Ground-state conditions that use the Hamiltonian: 6 electrons in 5 orbitals of the cation N[CH+]S

The cation CH₄NS⁺ (SMILES N[CH+]S). Bond lengths in Å: N–C 1.30; C–S 1.68. We keep 6 electrons in 5 localized RHF/cc-pVDZ orbitals, and freeze the other 26. Filled in the mean field: 1 = σ(C–S), 2 = π(N–C), 3 = p(S). Empty: 4 = π*(N–C–S), 5 = σ*(C–S).

H = Σ h_pq E_pq + ½ Σ (pq|rs)(E_pq E_rs − δ_qr E_ps), where E_pq = a_p†a_q + b_p†b_q, and a and b annihilate up and down electrons. Our bounds are for this finite model, defined by these rounded integrals, with h_pq = h_qp, (pq|rs) = (qp|rs) = (rs|pq) and all others zero. All energies are in millihartree.
h11 = −3204, h22 = −2396, h33 = −2352, h44 = −2270, h55 = −2179, h15 = −120, h23 = −110, h24 = 136, h34 = 110
(11|11) = 684, (11|22) = 317, (11|33) = 426, (11|44) = 446, (11|55) = 553, (22|22) = 564, (22|33) = 231, (22|44) = 437, (22|55) = 294, (33|33) = 443, (33|44) = 315, (33|55) = 405, (44|44) = 500, (44|55) = 411, (55|55) = 509
(12|12) = 6, (13|13) = 38, (14|14) = 25, (15|15) = 124, (23|23) = 9, (24|24) = 108, (25|25) = 5, (34|34) = 53, (35|35) = 23, (45|45) = 25
(11|15) = 61, (11|23) = 30, (11|24) = −82, (11|34) = −31, (22|15) = 67, (22|23) = −7, (22|24) = 91, (22|34) = −70, (33|15) = −43, (33|23) = 3, (33|24) = −44, (33|34) = 48, (44|15) = 98, (44|23) = 23, (44|24) = −39, (44|34) = −73, (55|15) = 39, (55|23) = 20, (55|24) = −72, (55|34) = −10
(12|13) = 10, (12|14) = −12, (12|25) = 5, (12|35) = 2, (12|45) = −11, (13|14) = −17, (13|25) = 7, (13|35) = −16, (13|45) = −22, (14|25) = −9, (14|35) = −9, (14|45) = 22, (15|23) = 17, (15|24) = −28, (15|34) = −60, (23|24) = −27, (23|34) = −12, (24|34) = 8, (25|35) = 2, (25|45) = −10, (35|45) = 1

We want to raise a lower bound on the energy E of the lowest singlet by using that it is an eigenstate, and not just any state. The variational 2-RDM (two-electron reduced density matrix) lower bound, or bootstrap, is a semidefinite program. Its unknowns are the one- and two-body moments (expectation values), and it minimizes ⟨H⟩ under conditions that the true state meets. The moments that it finds, the minimizer, need not be those of any state. They can be taken real, and averaged over spin rotations and the changes of orbitals' signs that leave H unchanged. They obey the sum rules ⟨N⟩ = 6, ⟨E_pq N⟩ = 6⟨E_pq⟩ and ⟨S²⟩ = 0, with ⟨b_p†a_q S₊⟩ = 0 since S₊ = Σ a_p†b_p annihilates a singlet. The usual conditions are ⟨O†O⟩ ≥ 0 for every O that removes two electrons (the P condition), adds two (Q) or moves one (G), and each splits into a singlet and a triplet block by the spin of O. We first tried the removal, attachment and spin-flip conditions below on top of P, Q and G, with thresholds just under the exact ones, but together they closed under 1% of the gap. So, to give them more to do, we start with P and Q alone. At each step we try further conditions, going on to larger ones, up to a limit, if none gains much. We shortlist them by their results, and from that list keep the cheapest that gains at least three quarters as much as the best.

For orbital 1, say, α1 = a1†a1, β1 = b1†b1, α1′ = 1 − α1, n1 = E11, m1 = 2 − n1, S1 is its spin, and z1, s1 and d1 project on zero, single and double occupation. A configuration lists the number of electrons in each orbital. The upper bound comes from a trial state, here the lowest singlet eigenvector, at −10458.556. Its main configurations, with their weights rounded down, are 22200 96.7%, 20220 1.3%, 12111 0.66%, 02202 0.42%, 22020 0.30%, 22110 0.15%. Numbers are computed in floating point unless they are called proved. Proved bounds are rounded outwards. Unproved energies and gains can be off by 1 in their last digit, as we round them so that they add up. Working uses the printed numbers, an expectation value given without working uses the unrounded moments, and a 0 may be a small number rounded.

If O takes the state into sectors whose energies are all at least E + Δ, then ⟨O†[H, O]⟩ ≥ Δ⟨O†O⟩. With O a combination of single annihilators (removal) or creators (attachment), this is a matrix condition on the two-body moments, as in the extended Koopmans theorem. For spin flips, O is a combination of the a_p†b_q, and we add the same inequality for O†, which cancels the three-body terms.

We need proved thresholds Δ. The trial state proves E ≤ −10458.555, and P, Q and G prove these bounds on the neighbouring sectors, all rounded outwards.
Removing an electron gives a doublet, at least −9875.653. So removal energies are at least −9875.653 − (−10458.555) ≥ 582.
Adding an electron gives a doublet, at least −10522.013. So attachment energies are at least −10522.013 − (−10458.555) ≥ −64.
Flipping a spin gives a triplet, at least −10245.857. So spin-flip energies are at least −10245.857 − (−10458.555) ≥ 212.

Step 1. P and Q give −10516.272, which leaves a gap of 57.716. We show a few of the moments, rounded, in units of 10⁻³. We mostly pick ones that differ a lot from the trial state's, or that a test below depends on.
moment | meaning | trial state | minimizer
m3 | holes in p(S) | 16 | 91
m1m3 | holes in σ(C–S) times holes in p(S) | 7 | 130
m1n4 | holes in σ(C–S) times electrons in π*(N–C–S) | 9 | 140
m3n5 | holes in p(S) times electrons in σ*(C–S) | 9 | 126
n4n5 | electrons in π*(N–C–S) times electrons in σ*(C–S) | 9 | 145
E51² | a pair from σ(C–S) to σ*(C–S) | −130 | −351
E51E43 | electrons from σ(C–S) to σ*(C–S) and from p(S) to π*(N–C–S) | 157 | 699
Against the trial state, the minimizer changes the terms of H that move no electrons by +72.25. Among the others, it saves most on moving two electrons from σ(C–S) and p(S) to π*(N–C–S) and σ*(C–S) (−59.77), then a pair from σ(C–S) to σ*(C–S) (−27.30), then an electron from σ(C–S) to σ*(C–S) (−19.35).
With K = n4 + n5 electrons excited, ⟨K(K − 1)⟩/⟨K⟩ would be 1 for double excitations alone. It is 0.98 in the trial state and 2.34 in the minimizer, whose excitations come in larger bunches.

The largest Δ at which each condition holds in the trial state is 616 for removal, −60 for attachment and 222 for spin flips, and in the minimizer 622, −81 and 38. That leaves out the eigenvectors of the right-hand side's matrix with eigenvalues under 0.0001.

At each step we search separately for broken removal, attachment and spin-flip inequalities, and reserve up to two numbered tests for them in this step, and up to one in each later step, even if other kinds of test promise more. To find the other numbered tests, we scan thousands of simple inequalities at the minimizer, and pick a few that it breaks, favouring short ones with a large estimated gain.

(1) This tests the energy of adding an electron to p(S) and π*(N–C–S), with O = 2 a3† + a4†. We write out the commutator's largest terms, with the moments as plain numbers, and add the others last.
⟨O†[H, O]⟩ = ⟨−1620.5 m3 + 473 E43 − 791.5 m1m3 + 708.75 m3n4 + 776.5 m3n5 + 95 E51E43 − 60 + …⟩ = −1620.5(0.0909) + 473(−0.2246) − 791.5(0.13) + 708.75(0.1429) + 776.5(0.1262) + 95(0.6988) − 60 + 30.17 ≈ −120.6
⟨O†O⟩ = ⟨1 + 2 m3 − ½ n4 − 2 E43⟩ = 1.5748
With Δ = −64, ⟨O†[H, O]⟩ − Δ⟨O†O⟩ = −120.6 + 64(1.5748) ≈ −19.81, which is impossible. The trial state gives 9.25. Mixing in 19.81/29.06 ≈ 68% of the trial state would repair it, so alone it can close at most that much of the gap.

Erdahl's T1 condition is ⟨O†O + OO†⟩ ≥ 0 for any sum O of products of three annihilators. The three-body terms cancel.
(2) This tests the amplitude for moving two electrons from σ(C–S) and p(S) to π*(N–C–S) and σ*(C–S) with the T1 operators u = a1a3b5, v = b1a3a5 and w = a4a5b5, writing (u,v) for ⟨u†v + vu†⟩.
(u,u) = ⟨α1α3β5 + α1′α3′β5′⟩ = ⟨β5 + α1′α3′ − α1′β5 − α3′β5⟩ = 35 + 32 − 34 − 31 = 2
(v,v) = ⟨β1α3α5 + β1′α3′α5′⟩ = ⟨α5 + β1′α3′ − β1′α5 − α3′α5⟩ = 35 + 33 − 34 − 32 = 2
(w,w) = ⟨α4α5β5 + α4′α5′β5′⟩ = ⟨1 − α4 − α5 − β5 + α4α5 + α4β5 + α5β5⟩ = 1000 − 56 − 35 − 35 + 35 + 37 + 35 = 981
(u,v) = ⟨−a1†b5†b1a5⟩ = −1
(u,w) = ⟨a4†a5†a3a1⟩ = −173
(v,w) = ⟨a4†b5†b1a3⟩ = 177
For O = 4u − 4v + w, (O,O) = 16(2) + 16(2) + 981 − 32(−1) + 8(−173) − 8(177) = −1723, which is impossible. The trial state gives 575.

T2 is like T1, but for products of a creator followed by two annihilators. Three sets in braces give the orbitals for each of O's three factors. Doublet or quartet limits O to that spin.
A condition's cost is its number of Lagrange multipliers: one for an equation or inequality, and r(r + 1)/2 for each spin block with r rows, which makes 1000 for P, Q and G. Its least eigenvalue is that of its matrix at the current minimizer, in the moments' units, with a row for each distinct product of operators. Its gain is the rise in the bound when we add it and solve again.
To search for good orbitals for a type of condition, we estimate the gains of many choices, solve with up to three of the most promising, and list the best. Other candidates may just take the orbitals of a numbered test. In all we solve with 11 conditions, and list 9.
condition | cost | least eigenvalue | gain
(1) alone | 1 | – | 0.787
removal energies ≥ 582 | 15 | – | 0.000
attachment energies ≥ −64 | 15 | – | 1.053
T1 on {5}{1,4}{3,5} | 24 | −56 | 19.409
quartet T2 on {1,3,4}†{1,5}{3,5} | 45 | −42 | 19.092
doublet T2 on {2,3,4}†{1,5}{1,5} | 78 | −93 | 33.804
triplet G | 325 | −14 | 2.060
singlet G | 325 | −214 | 55.691
spin-flip energies ≥ 212 | 325 | – | 5.617
We keep singlet G, and the gap falls to 2.025.

Step 2. The unit is now 10⁻⁴.
moment | meaning | trial state | minimizer
z2 | π(N–C) empty | 139 | 147
m1m2 | holes in σ(C–S) times holes in π(N–C) | 13 | 113
m2n5 | holes in π(N–C) times electrons in σ*(C–S) | 14 | 155
S2·S5 | spin correlation of π(N–C) and σ*(C–S) | 2 | 28
E51² | a pair from σ(C–S) to σ*(C–S) | −1304 | −1505
⟨K(K − 1)⟩/⟨K⟩ is 1.38, against 0.98 in the trial state.

(3) The spin of σ*(C–S) can couple to π(N–C) only while that holds one electron, and S2·S5 is −¾ in a singlet and ¼ in a triplet. So S2·S5 ≤ ¼ s2.
⟨¼ s2 − S2·S5⟩ = ¼(0) − 28 = −28, which is impossible. The trial state gives 3.3.

(4) This tests the spins and occupations of σ(C–S), π(N–C) and σ*(C–S) with the T2 operators u = b2†a1a2, v = b5†a1a5 and w = b2†a2a5.
(u,u) = ⟨α1α2β2′ + α1′α2′β2⟩ = ⟨β2′ + α1′α2′ − α1′β2′ − α2′β2′⟩ = 147 + 27 − 30 − 147 = −3, which is already impossible
(v,v) = ⟨α1α5β5′ + α1′α5′β5⟩ = ⟨α5 − α1′α5 + α1′β5 − α5β5⟩ = 97 − 94 + 62 − 65 = 0
(w,w) = ⟨α2β2′α5 + α2′β2α5′⟩ = ⟨α2′ − α2′β2′ − α2′α5 + β2′α5⟩ = 147 − 147 − 29 + 48 = 19
(u,v) = ⟨−a2†b5†b2a5⟩ = 19
(u,w) = ⟨a5†a1α2′ − a5†a1β2′⟩ = 2 − (−11) = 13
(v,w) = ⟨−a2†b5†b2a1⟩ = −13
For O = 2u − 2v − w, (O,O) = 4(−3) + 4(0) + 19 − 8(19) − 4(13) + 4(−13) = −249, which is impossible. The trial state gives 27.4.

We can ask that a few orbitals have a positive reduced density matrix, with only the electron numbers and spins that the other orbitals can complete. Its higher moments are new unknowns, shared with any other condition on those orbitals. The stability condition is ⟨[O†, [H, O]]⟩ ≥ 0 for every combination O of the E_pq, which keeps N and S and so can't lower the energy. A density matrix has a row for each allowed state. Higher moments are chosen to make the least eigenvalue as large as possible, even where kept conditions share them.
We solve with 14 conditions, and list 12.
condition | cost | least eigenvalue | gain
(4) with any coefficients | 6 | −28 | 0.249
density matrix of {2,5} | 15 | −14 | 0.174
attachment energies ≥ −64 | 15 | – | 0.000
removal energies ≥ 582 | 15 | – | 0.000
(3) for every choice of orbitals | 20 | – | 0.203
doublet T2 on {2,4}†{2}{1,5} | 36 | −58 | 0.308
(4) for every choice of orbitals | 60 | – | 0.249
doublet T2 on {2,3,4}†{1,5}{1,5} | 78 | −27 | 0.514
quartet T2 on {1,3,4,5}†{1,5}{4,5} | 78 | −25 | 0.615
stability condition | 325 | – | 0.000
triplet G | 325 | −58 | 0.865
spin-flip energies ≥ 212 | 325 | – | 0.000
The last addition has cut the gain of spin-flip energies ≥ 212 from 5.617 to 0.000. We keep triplet G, and the gap falls to 1.160.

Step 3.
moment | meaning | trial state | minimizer
n4n5 | electrons in π*(N–C–S) times electrons in σ*(C–S) | 86 | 136
S1·S3 | spin correlation of σ(C–S) and p(S) | −15 | −6
E41² | a pair from σ(C–S) to π*(N–C–S) | −283 | −529
E51² | a pair from σ(C–S) to σ*(C–S) | −1304 | −1385
E53E14 | electrons from p(S) to σ*(C–S) and from π*(N–C–S) to σ(C–S) | 16 | 37
⟨K(K − 1)⟩/⟨K⟩ is 1.15, against 0.98 in the trial state.

(5) This tests the amplitude for moving two electrons from p(S) and π*(N–C–S) to σ(C–S) and σ*(C–S) with the T2 operators u = b4†a1a5, v = b1†a1a3, w = b1†a1a2 and x = b5†a2a5.
(u,u) = ⟨α1β4′α5 + α1′β4α5′⟩ = ⟨α5 + α1′β4 − α1′α5 − β4α5⟩ = 0
(v,v) = ⟨α1β1′α3 + α1′β1α3′⟩ = ⟨β1′ − α1′β1′ + α1′α3′ − β1′α3′⟩ = 30
(w,w) = ⟨α1β1′α2 + α1′β1α2′⟩ = ⟨β1′ − α1′β1′ + α1′α2′ − β1′α2′⟩ = 31
(x,x) = ⟨α2α5β5′ + α2′α5′β5⟩ = ⟨α5 − α2′α5 + α2′β5 − α5β5⟩ = 37
(u,v) = ⟨−a5†b1†b4a3⟩ = −21
(u,w) = ⟨−a5†b1†b4a2⟩ = −4
(u,x) = ⟨−a1†b5†b4a2⟩ = −4
(v,w) = ⟨−a3†a2α1′ + a3†a2β1′⟩ = −8
(v,x) = 0
(w,x) = ⟨a1†b5†b1a5⟩ = 32
For O = 3u + 2v + w − x, (O,O) = 9(0) + 4(30) + 31 + 37 + 12(−21) + 6(−4) − 6(−4) + 4(−8) − 4(0) − 2(32) = −160, which is impossible. The trial state gives 23.5.

T2′ extends T2 by letting each of its two squares add its own single annihilators, on any of the same orbitals, to O. Braces limit O to some orbitals.
We solve with 20 conditions, and list 10.
condition | cost | least eigenvalue | gain
(5) with any coefficients | 10 | −12 | 0.231
removal energies ≥ 582 | 15 | – | 0.000
attachment energies ≥ −64 | 15 | – | 0.000
quartet T2 on {1,2,3,5}†{1,5}{4,5} | 78 | −8.7 | 0.201
quartet T2 on {1,3,4,5}†{1,5}{4,5} | 78 | −11 | 0.087
density matrix of {1,4,5} | 91 | −1.5 | 0.261
doublet T2 on {1,2,3,4,5}†{5}{1,3} | 210 | −9.4 | 0.156
T1 on {1,3,4,5} | 220 | −11 | 0.195
T2′ on {1,2,3}†{5}{1,3} | 231 | −9.3 | 0.144
spin-flip energies ≥ 212 | 325 | – | 0.000
We keep (5) with any coefficients, and the gap falls to 0.929.

Step 4.
moment | meaning | trial state | minimizer
z1 | σ(C–S) empty | 45 | 52
m1m2 | holes in σ(C–S) times holes in π(N–C) | 13 | 43
m2n5 | holes in π(N–C) times electrons in σ*(C–S) | 14 | 42
S1·S4 | spin correlation of σ(C–S) and π*(N–C–S) | 13 | 19
E51² | a pair from σ(C–S) to σ*(C–S) | −1304 | −1388
Against the trial state, the minimizer changes the terms of H that move no electrons by +1.79. Among the others, it saves most on moving a pair from σ(C–S) to σ*(C–S) (−1.04), then a pair from p(S) to π*(N–C–S) (−0.49), then a pair from π(N–C) to π*(N–C–S) (−0.38).

(6) W = 3 S1·S5 − 5 S1·S4 vanishes unless σ(C–S) has an unpaired electron. If only orbital 5 has one too, W ≥ −9/4, and if only 4 has, W ≥ −5/4. If both have, W is −½ in the quartet and −3 or 4 in the doublets. So W ≥ −3 s1.
⟨3 s1 + 3 S1·S5 − 5 S1·S4⟩ = 3(73) + 3(−51) − 5(19) = −29, which is impossible. The trial state gives 11.8. So alone it can close at most 29/40.8 ≈ 71% of the gap.

(7) This tests the amplitude for moving two electrons from σ(C–S) and π*(N–C–S) to π(N–C) and σ*(C–S) with the T2 operators u = b2†a2a4, v = b2†a1a5 and w = b1†a2a5.
(u,u) = ⟨α2β2′α4 + α2′β2α4′⟩ = ⟨α2′ − α2′β2′ − α2′α4 + β2′α4⟩ = 153 − 143 − 153 + 145 = 2
(v,v) = ⟨α1β2′α5 + α1′β2α5′⟩ = ⟨α1′ − α1′β2′ − α1′α5 + β2′α5⟩ = 88 − 12 − 87 + 12 = 1
(w,w) = ⟨β1′α2α5 + β1α2′α5′⟩ = ⟨α2′ − β1′α2′ + β1′α5 − α2′α5⟩ = 153 − 12 + 53 − 9 = 185
(u,v) = ⟨a1†a5†a4a2⟩ = 0
(u,w) = ⟨−a5†b2†b1a4⟩ = −25
(v,w) = ⟨−a2†b2†b1a1⟩ = −20
For O = 6u + 5v + w, (O,O) = 36(2) + 25(1) + 185 + 60(0) + 12(−25) + 10(−20) = −218, which is impossible. The trial state gives 74. So alone it can close at most 218/292 ≈ 75% of the gap.

We solve with 25 conditions, and list 12. From a long list like this one we also drop some at random, but never the best of all.
condition | cost | least eigenvalue | gain
(7) alone | 1 | – | 0.085
(6) alone | 1 | – | 0.033
(7) with any coefficients | 6 | −4.1 | 0.091
removal energies ≥ 582 | 15 | – | 0.000
attachment energies ≥ −64 | 15 | – | 0.000
quartet T2 on {2,3,4}†{1,5}{4,5} | 45 | −5.7 | 0.106
(6) for every choice of orbitals | 60 | – | 0.034
density matrix of {1,4,5} | 91 | −0.87 | 0.161
T1 on {1,2,4,5} | 220 | −8.1 | 0.135
doublet T2 on {1,5}†{1,5}{2,3,4} | 300 | −10 | 0.207
spin-flip energies ≥ 212 | 325 | – | 0.000
T2 on {2,4}†{1,5}{2,3,4} | 378 | −11 | 0.330
We keep T2 on {2,4}†{1,5}{2,3,4}, and the gap falls to 0.599.

Step 5. The unit is now 10⁻⁵.
moment | meaning | trial state | minimizer
d5 | σ*(C–S) doubly occupied | 477 | 550
m3n5 | holes in p(S) times electrons in σ*(C–S) | 896 | 1142
S1·S4 | spin correlation of σ(C–S) and π*(N–C–S) | 135 | 188
S3·S5 | spin correlation of p(S) and σ*(C–S) | 113 | 176
E51² | a pair from σ(C–S) to σ*(C–S) | −13041 | −13516

(8) This tests the spins and occupations of σ(C–S), π*(N–C–S) and σ*(C–S) with the T2 operators u = b5†a4a5, v = b3†a3a4 and w = b1†a1a4.
(u,u) = ⟨α4α5β5′ + α4′α5′β5⟩ = ⟨β5 + α4α5 − α4β5 − α5β5⟩ = 942 + 191 − 357 − 550 = 226
(v,v) = ⟨α3β3′α4 + α3′β3α4′⟩ = ⟨α3′ − α3′β3′ − α3′α4 + β3′α4⟩ = 855 − 410 − 789 + 368 = 24
(w,w) = ⟨α1β1′α4 + α1′β1α4′⟩ = ⟨α1′ − α1′β1′ − α1′α4 + β1′α4⟩ = 891 − 487 − 214 + 339 = 529
(u,v) = ⟨a3†b5†b3a5⟩ = −118
(u,w) = ⟨a1†b5†b1a5⟩ = 361
(v,w) = ⟨−a1†b3†b1a3⟩ = −131
For O = 4u + 3v − 2w, (O,O) = 16(226) + 9(24) + 4(529) + 24(−118) − 16(361) − 12(−131) = −1088, which is impossible. The trial state gives 151.

(9) This tests the amplitude for moving an electron from π(N–C) to p(S) with the T1 operators u = a1b3a5, v = a1a3b5 and w = b1a2a5.
(u,u) = ⟨α1β3α5 + α1′β3′α5′⟩ = ⟨α5 + α1′β3′ − α1′α5 − β3′α5⟩ = 942 + 289 − 866 − 344 = 21
(v,v) = ⟨α1α3β5 + α1′α3′β5′⟩ = ⟨β5 + α1′α3′ − α1′β5 − α3′β5⟩ = 942 + 158 − 505 − 344 = 251
(w,w) = ⟨β1α2α5 + β1′α2′α5′⟩ = ⟨α5 + β1′α2′ − β1′α5 − α2′α5⟩ = 942 + 68 − 505 − 41 = 464
(u,v) = ⟨−a3†b5†b3a5⟩ = 118
(u,w) = ⟨−a1†b3†b1a2⟩ = −74
(v,w) = 0
For O = 6u − 2v + w, (O,O) = 36(21) + 4(251) + 464 − 24(118) + 12(−74) − 4(0) = −1496, which is impossible. The trial state gives 269.

We solve with 15 conditions, and list 12.
condition | cost | least eigenvalue | gain
(8) with any coefficients | 6 | −39 | 0.035
T1 on {1}{5}{2,3} | 13 | −46 | 0.052
attachment energies ≥ −64 | 15 | – | 0.000
removal energies ≥ 582 | 15 | – | 0.000
T2 on {1,3,5}†{4}{1,3,5} | 216 | −42 | 0.038
T1 on {1,2,3,5} | 220 | −49 | 0.065
doublet T2 on {1,5}†{1,5}{2,3,4} | 300 | −64 | 0.066
spin-flip energies ≥ 212 | 325 | – | 0.000
quartet T2 on {1,2,3,4,5}†{1,4,5}{3,4,5} | 465 | −48 | 0.189
all of T1 | 875 | −110 | 0.304
quartet T2 | 1275 | −107 | 0.373
doublet T2 on {1,2,3,4}†{1,3,4}{1,3,5} | 1596 | −80 | 0.155
We keep all of T1, and the gap falls to 0.295.

How much does the threshold matter? The least spin-flip energy, from the sectors' lowest eigenvalues, is 221.0. We impose the spin-flip condition with several thresholds, valid or not.
Δ | bound at the start | with our other additions
162 | −10516.202 | −10458.851
212 | −10510.655 | −10458.851
227 | −10507.277 | −10458.812
272 | over 100 above the trial state | over 100 above the trial state
322 | over 100 above the trial state | over 100 above the trial state
From Δ = 272 on, a result lies above the trial state's −10458.556. So a threshold that is only guessed can give a false bound.

Our five additions cost 1913. Leaving out each addition in turn would lose 9.645, 0.005, 0.000, 0.014 and 0.304. So (5) with any coefficients could now be dropped. For comparison, P, Q and G leave 1.160 alone, or 0.029 with all of T2′.

For the conditions that we kept, the Lagrange multipliers write H as a constant plus terms with nonnegative expectation values (a sum-of-squares certificate, too long to print). Rounding them and the trial state, checking in exact arithmetic and rounding the result outwards proves −10458.851 ≤ E ≤ −10458.555.
Evaluating the certificate in the trial state shows where the remaining gap is, rounded so as to add up: 0.003 in P, 0.039 in Q, 0.158 in singlet G, 0.023 in triplet G, 0.016 in T2 on {2,4}†{1,5}{2,3,4} and 0.056 in all of T1. The other condition has under 0.001.